Local energies for the five-state quantum Potts model on a tetrahedron

The bonds ⟨ij⟩ are 1–2, 1–3, 1–4, 2–3, 2–4, 3–4. Each site has one of five colours. A bond with equal colours has energy J, and each change of one site's colour has amplitude −h. Enclose the lowest eigenvalue E₀ for
  (a) J = −1; h = 1
  (b) J = 2; h = 1

Bounds are rounded outwards (lower ones down, upper ones up). Percentages come from the rounded numbers as printed.

(a) No off-diagonal element is positive, so by Perron–Frobenius some ground state is nonnegative and has every symmetry. Up to the site permutations (1 2 3 4) and (1 2), and renaming the colours, the amplitudes (with their weights) are ψ₁ on AAAA (5), ψ₂ on AAAB (80), ψ₃ on AABB (60), ψ₄ on AABC (360), ψ₅ on ABCD (120). The weight w counts the configurations that share an amplitude. H is symmetric for the squared norm Σ wψ², and ⟨H⟩ = Σ wψ(Hψ)/Σ wψ². On the amplitudes, H acts as
  (Hψ)₁ = −6ψ₁ − 16ψ₂
  (Hψ)₂ = −ψ₁ − 6ψ₂ − 3ψ₃ − 9ψ₄
  (Hψ)₃ = −4ψ₂ − 2ψ₃ − 12ψ₄
  (Hψ)₄ = −2ψ₂ − 2ψ₃ − 9ψ₄ − 4ψ₅
  (Hψ)₅ = −12ψ₄ − 4ψ₅
The row sums are −22, −19, −18, −17, −16, so E₀ ≥ −22 (Gershgorin).

For any positive ψ, the lowest level is a weighted average of the entry-by-entry ratios Hψ/ψ, as the overlap of ψ with that nonnegative ground state shows. So the least ratio is a lower bound (Barta), while ⟨H⟩ is an upper bound. ψ = (6, 4, 4, 3, 3) gives Hψ = (−100, −69, −60, −55, −48), with ratios of about −16.67, −17.25, −15, −18.33, −16. The least gives E₀ ≥ −55/3 ≥ −18.3334, and ⟨H⟩ = (−3000 − 22080 − 14400 − 59400 − 17280)/(180 + 1280 + 960 + 3240 + 1080) = −5808/337 ≤ −17.2344.

ψ = (16, 11, 10, 9, 8) gives Hψ = (−272, −193, −172, −155, −140), with ratios of about −17, −17.55, −17.2, −17.22, −17.5. The least gives E₀ ≥ −193/11 ≥ −17.5455, and ⟨H⟩ = (−21760 − 169840 − 103200 − 502200 − 134400)/(1280 + 9680 + 6000 + 29160 + 7680) = −4657/269 ≤ −17.3122.

ψ = (71, 50, 45, 40, 36) gives Hψ = (−1226, −866, −770, −694, −624), with ratios of about −17.27, −17.32, −17.11, −17.35, −17.33. The least gives E₀ ≥ −17.35, and ⟨H⟩ = (−435230 − 3464000 − 2079000 − 9993600 − 2695680)/(25205 + 200000 + 121500 + 576000 + 155520) ≤ −17.3131.

Hence −17.35 ≤ E₀ ≤ −17.3131, a gap of 0.33% of the trial energy's depth below the best unsymmetrized configuration (at −6). Numerically (uncertified) E₀ ≈ −17.3135, so the lower bound has 99% of the slack.

(b) Now
  (Hψ)₁ = 12ψ₁ − 16ψ₂
  (Hψ)₂ = −ψ₁ + 3ψ₂ − 3ψ₃ − 9ψ₄
  (Hψ)₃ = −4ψ₂ + 4ψ₃ − 12ψ₄
  (Hψ)₄ = −2ψ₂ − 2ψ₃ − 6ψ₄ − 4ψ₅
  (Hψ)₅ = −12ψ₄ − 4ψ₅
The row sums are −4, −10, −12, −14, −16, so E₀ ≥ −16.

ψ = (3, 4, 5, 5, 6) gives Hψ = (−28, −51, −56, −72, −84), with ratios of about −9.33, −12.75, −11.2, −14.4, −14. The least gives E₀ ≥ −72/5 = −14.4, and ⟨H⟩ = (−420 − 16320 − 16800 − 129600 − 60480)/(45 + 1280 + 1500 + 9000 + 4320) ≤ −13.8507.

ψ = (7, 10, 12, 14, 17) gives Hψ = (−76, −139, −160, −196, −236), with ratios of about −10.86, −13.9, −13.33, −14, −13.88. The least gives E₀ ≥ −14, and ⟨H⟩ = (−2660 − 111200 − 115200 − 987840 − 481440)/(245 + 8000 + 8640 + 70560 + 34680) ≤ −13.9065.

ψ = (11, 17, 20, 24, 29) gives Hψ = (−140, −236, −276, −334, −404), with ratios of about −12.73, −13.88, −13.8, −13.92, −13.93. The least gives E₀ ≥ −404/29 ≥ −13.9311, and ⟨H⟩ = (−7700 − 320960 − 331200 − 2885760 − 1405920)/(605 + 23120 + 24000 + 207360 + 100920) ≤ −13.9086.

Hence −13.9311 ≤ E₀ ≤ −13.9086, a gap of 0.16% of the trial energy's depth below the best unsymmetrized configuration (at 0). Numerically E₀ ≈ −13.9088, so the lower bound has over 99% of the slack.